The order of the low levels of BeHe₂⁶⁺ (line with spacings R and 3R/2, R = 1 bohr)

Two electrons move in the continuum around fixed nuclei: Be, He(1) and He(2) lie on a line in that order, with spacings R and 3R/2, where R = 1. In atomic units Ĥ = h₁ + h₂ + 1/r₁₂, with h = −∇²/2 − 4/r_Be − 2/r_He(1) − 2/r_He(2). Energies omit the nuclear repulsion, 8/1 + 4/1.5 + 8/2.5 ≈ 13.867. The point group is C∞v, of whose rotations about the z axis only multiples of 45° are used to sort the states. Levels are numbered 1¹Σ⁺, 2¹Σ⁺, … in each sector. How much of their order can be proved?

Bounds are rounded outwards (lower ones down, upper ones up). Gaps come from the printed numbers.

The states of h below −1.56 are counted by the eigenvalues above 1 of its Birman–Schwinger kernel. Expanding that in 1950 Sturmians, with a bound on the rest, shows that eigenvalue number 29 is at most 0.975, so there are only 28: 10×σ + 5×π + 3×δ + φ. Gaussian orbitals |i⟩ approximate those, and 2×π + 4×σ more allow for correlation. Bounds on their residuals prove h ≥ Σ eᵢ|i⟩⟨i| − 1.56(1 − P), where P projects on all 36. These are the main ones used below, with their radius about the centre of charge, their mean inverse distance from each kind of centre (which shows where they sit) and their e:

orbital | √⟨r²⟩ | ⟨1/r_Be⟩ | ⟨1/r_He(1)⟩ | ⟨1/r_He(2)⟩ | e
1σ | 0.934 | 3.92 | 1.08 | 0.41 | −10.869
2σ | 0.759 | 1.19 | 2.29 | 0.69 | −6.660
3σ | 1.63 | 0.54 | 0.84 | 1.98 | −4.864
1π | 1.25 | 1.09 | 0.94 | 0.46 | −4.475
4σ | 1.8 | 1.08 | 0.66 | 0.38 | −3.823
2π | 1.7 | 0.68 | 0.73 | 0.64 | −3.162
5σ | 1.7 | 0.84 | 0.95 | 0.54 | −3.095
6σ | 1.8 | 0.72 | 0.78 | 0.87 | −2.799

Without repulsion a configuration has its bare energy, the sum of its e. A state with an electron outside P is only known to lie above −10.869 − 1.56 = −12.429, a ceiling on every bound from these orbitals. Bazley's projection restores part of the repulsion: by Cauchy–Schwarz, 1/r₁₂ is at least the operator that is (Q r₁₂ Q)⁻¹ on a set Q of configurations and 0 elsewhere, so that replacement lowers every level. Here Q holds all 1296 products, and the true Ĥ in the same space gives upper bounds (30 s). Each gap is relative to the level's distance below the one-electron ion at −10.867.

level | leading configuration (uncertified) | its bare energy | lower | upper | gap
1¹Σ⁺ | (1σ)² 97% | −10.869 − 10.869 = −21.738 | −19.661 | −19.447 | 2.5%
1³Σ⁺ | 1σ 2σ 98% | −10.869 − 6.660 = −17.529 | −16.624 | −16.606 | 0.31%
2¹Σ⁺ | 1σ 2σ 93% | −10.869 − 6.660 = −17.529 | −16.441 | −16.368 | 1.3%
2³Σ⁺ | 1σ 3σ 98% | −10.869 − 4.864 = −15.733 | −15.229 | −15.219 | 0.23%
3¹Σ⁺ | 1σ 3σ 94% | −10.869 − 4.864 = −15.733 | −15.186 | −15.158 | 0.65%
1³Π | 1σ 1π 96% | −10.869 − 4.475 = −15.344 | −14.442 | −14.418 | 0.68%
1¹Π | 1σ 1π 93% | −10.869 − 4.475 = −15.344 | −14.365 | −14.317 | 1.4%
3³Σ⁺ | 1σ 4σ 96% | −10.869 − 3.823 = −14.692 | −13.900 | −13.880 | 0.66%
4¹Σ⁺ | 1σ 4σ 90% | −10.869 − 3.823 = −14.692 | −13.816 | −13.763 | 1.8%
2³Π | 1σ 2π 93% | −10.869 − 3.162 = −14.031 | −13.431 | −13.410 | 0.83%
2¹Π | 1σ 2π 89% | −10.869 − 3.162 = −14.031 | −13.401 | −13.365 | 1.4%
4³Σ⁺ | 1σ 5σ 79% | −10.869 − 3.095 = −13.964 | −13.273 | −13.249 | 1.0%
5¹Σ⁺ | 1σ 5σ 72% | −10.869 − 3.095 = −13.964 | −13.250 | −13.212 | 1.6%
5³Σ⁺ | 1σ 6σ 84% | −10.869 − 2.799 = −13.668 | −13.099 | −13.054 | 2.1%

The same calculation puts every other level at −13.039 or above, so exactly 5·1 + 2·2 + 5·3 + 2·6 = 36 states lie lower, counting each level's spin and spatial degeneracy. The proved order is 1¹Σ⁺ < 1³Σ⁺ < 2¹Σ⁺ < 2³Σ⁺ < 3¹Σ⁺ < 1³Π < 1¹Π < 3³Σ⁺ < 4¹Σ⁺ < 2³Π < 2¹Π < {4³Σ⁺, 5¹Σ⁺} < 5³Σ⁺, with overlapping enclosures in braces.

Separate Temple–Lehmann bounds with correlated Gaussians narrow 1¹Σ⁺ to [−19.4611986, −19.4611817], 1³Σ⁺ to [−16.607853, −16.607619] and 1³Π to [−14.422492, −14.421662].

Where one configuration makes up at least half of both a triplet and a singlet of the same symmetry, the best of these enclosures test Hund's rule. The means are those of the pure configuration in each spin:

configuration | levels | ⟨r₁₂⟩ | ⟨1/r₁₂⟩ | singlet − triplet | lower level
1σ 2σ | 1³Σ⁺, 2¹Σ⁺ | 1.21, 1.11 | 0.951, 1.23 | [0.166619, 0.239853] | triplet
1σ 3σ | 2³Σ⁺, 3¹Σ⁺ | 2.29, 2.27 | 0.511, 0.557 | [0.033, 0.071] | triplet
1σ 1π | 1³Π, 1¹Π | 1.22, 1.14 | 0.979, 1.15 | [0.056662, 0.105492] | triplet
1σ 4σ | 3³Σ⁺, 4¹Σ⁺ | 1.39, 1.36 | 0.851, 1.03 | [0.064, 0.137] | triplet
1σ 2π | 2³Π, 2¹Π | 1.92, 1.91 | 0.643, 0.692 | [0.009, 0.066] | triplet
1σ 5σ | 4³Σ⁺, 5¹Σ⁺ | 1.63, 1.60 | 0.780, 0.851 | [−0.001, 0.061] | undecided